Barta bounds for the 3dπ level of NeN¹⁶⁺ at R = 0.3

An electron in ℝ³ has H = −½Δ − 10/r_A − 7/r_B in atomic units, with A and B fixed 0.3 apart. With ξ = (r_A+r_B)/0.3 and η = (r_B−r_A)/0.3, 3dπ is ρe^(iφ)f(ξ)g(η), in cylindrical ρ and φ, where f has no node and g has one node. We enclose its energy E without any integral.

Bounds are rounded outwards (lower ones down, upper ones up). Gaps come from the printed bounds.

For E = −(200/9)p², 2r_Ar_B(H−E) acts on fg as the sum of
X = −(ξ²−1)∂² − 4ξ∂ + p²(ξ²−1) − 5.1ξ and Y = −(1−η²)∂² + 4η∂ + p²(1−η²) − 0.9η.
X's lowest eigenvalue α and Y's second β grow with p and cancel at 3dπ, so α + β ≥ 0 at some p proves E ≥ −(200/9)p². Barta's inequality, applied between the nodes, keeps them within the ranges of Xf/f and Yg/g for trial functions with the right numbers of nodes. These ratios have poles unless Xf and Yg vanish at the nodes.

From below, take p = 0.863, t = (ξ−1)/(ξ+1) in [0,1), and f = (ξ+1)^(0.955) e^(−0.863ξ)h(t). Then Xf/f has the term (1.726×2.955 − 5.1)ξ ≥ 0.00033, and the rest is −3.5583 − 1.8670t − [t(1−t)²h″ + (2 − 3.542t − 1.91t²)h′]/h. Put h = exp(∫v dt) with v = 0.346. That makes the rest
−4.2503 − 0.7612t + 0.9003t² − 0.1197t³,
whose turning and end values are −4.2503 at t = 0, −4.4217 at 0.47 and −4.2310 at 1. Adding the ξ term's 0.00033, α ≥ −4.422.
Put g = (η−0.078)exp(∫v dη) with v = ℓ + (η−0.078)(0.103 − 0.004η), where ℓ ≈ 0.1570 has the least degree that makes Yg vanish at 0.078. Then Yg/g = 0.7448 − 0.9η − 0.7448η² − (1−η²)(0.1255 + 0.0228η + 0.0095η² − 0.0008η³ + (2×10⁻⁵)η⁴) + 4η(0.1489 + 0.1033η − 0.004η²) − (−3.8185 − 0.3219η − 0.206η² + 0.008η³), the last bracket coming from differentiating the factor (η−0.078). That is
4.4378 − 0.0052η − 0.0095η² − 0.0004η³ + 0.0095η⁴ − 0.0008η⁵ + (2×10⁻⁵)η⁶,
whose turning and end values are 4.4441 at η = −1, 4.4308 at 0.87 and 4.4313 at 1. So β ≥ 4.430, α + β ≥ 0.008, and E ≥ −(200/9)(0.863)² ≥ −16.551. Here and below, coefficients are shown rounded, but each step and value uses the exact ones.

From above, take p = 0.845, and f = (ξ+1)^(1.01) e^(−0.845ξ)h(t). Then Xf/f has the term (1.69×3.01 − 5.1)ξ ≤ −0.0131, and the rest is −3.727 − 2.030t − [t(1−t)²h″ + (2 − 3.36t − 2.02t²)h′]/h. Put h = exp(∫v dt) with v = 0.38. That makes the rest
−4.487 − 0.898t + 1.056t² − 0.144t³,
whose turning and end values are −4.487 at t = 0, −4.690 at 0.47 and −4.473 at 1. Adding the ξ term's −0.0131, α ≤ −4.48.
Put g = (η−0.08)exp(∫v dη) with v = ℓ + (η−0.08)(0.1), where ℓ ≈ 0.161 has the least degree that makes Yg vanish at 0.08. Then Yg/g = 0.714 − 0.9η − 0.714η² − (1−η²)(0.123 + 0.031η + 0.01η²) + 4η(0.153 + 0.1η) − (−3.826 − 0.322η − 0.2η²)
= 4.416 + 0.004η − 0.0006η² + 0.031η³ + 0.01η⁴,
which runs from 4.392 at η = −1 to 4.460 at 1. So β ≤ 4.46, α + β ≤ −0.02, and E ≤ −(200/9)(0.845)² ≤ −15.86.

At p = 0.863, α's floor −4.422 becomes −5.43 without the coefficient 0.346. At p = 0.863, β's floor 4.430 becomes 3.82 with the node 0.078 at 0.028, 3.88 with the node 0.078 at 0.128, 4.00 without the coefficient 0.103 and 4.426 without the coefficient −0.004. Without (ξ+1)^(0.955), Xf/f would fall like −1.648ξ and give no bound.

Tuning p, the nodes and the polynomials in the two exponents, of the listed degrees in t and η, gives these bounds on E. It starts from a fit to the finite-difference results below. The slack is how far the floors lie under α and β at the true p.
degrees | lower | upper | gap/(−E) | slack under α, β | time
0, 1 | −19.6 | −13.2 | 39% | 1, 0.4 | 30 ms
0, 2 | −18.5 | −13.9 | 28% | 1, 0.007 | 60 ms
1, 3 | −16.52 | −16.09 | 2.6% | 0.02, 0.0005 | 70 ms
1, 4 | −16.52 | −16.09 | 2.6% | 0.02, 5×10⁻⁵ | 90 ms
2, 5 | −16.488 | −16.474 | 0.085% | 0.003, 4×10⁻⁶ | 0.1 s
3, 7 | −16.4811 | −16.4797 | 0.0085% | 0.0001, <10⁻⁶ | 0.1 s
4, 9 | −16.480837 | −16.480770 | 0.00041% | 2×10⁻⁵, <10⁻⁶ | 0.1 s

Finite differences, uncertified, give E ≈ −16.4808 and α = −β ≈ −4.434, with g vanishing at η ≈ 0.078.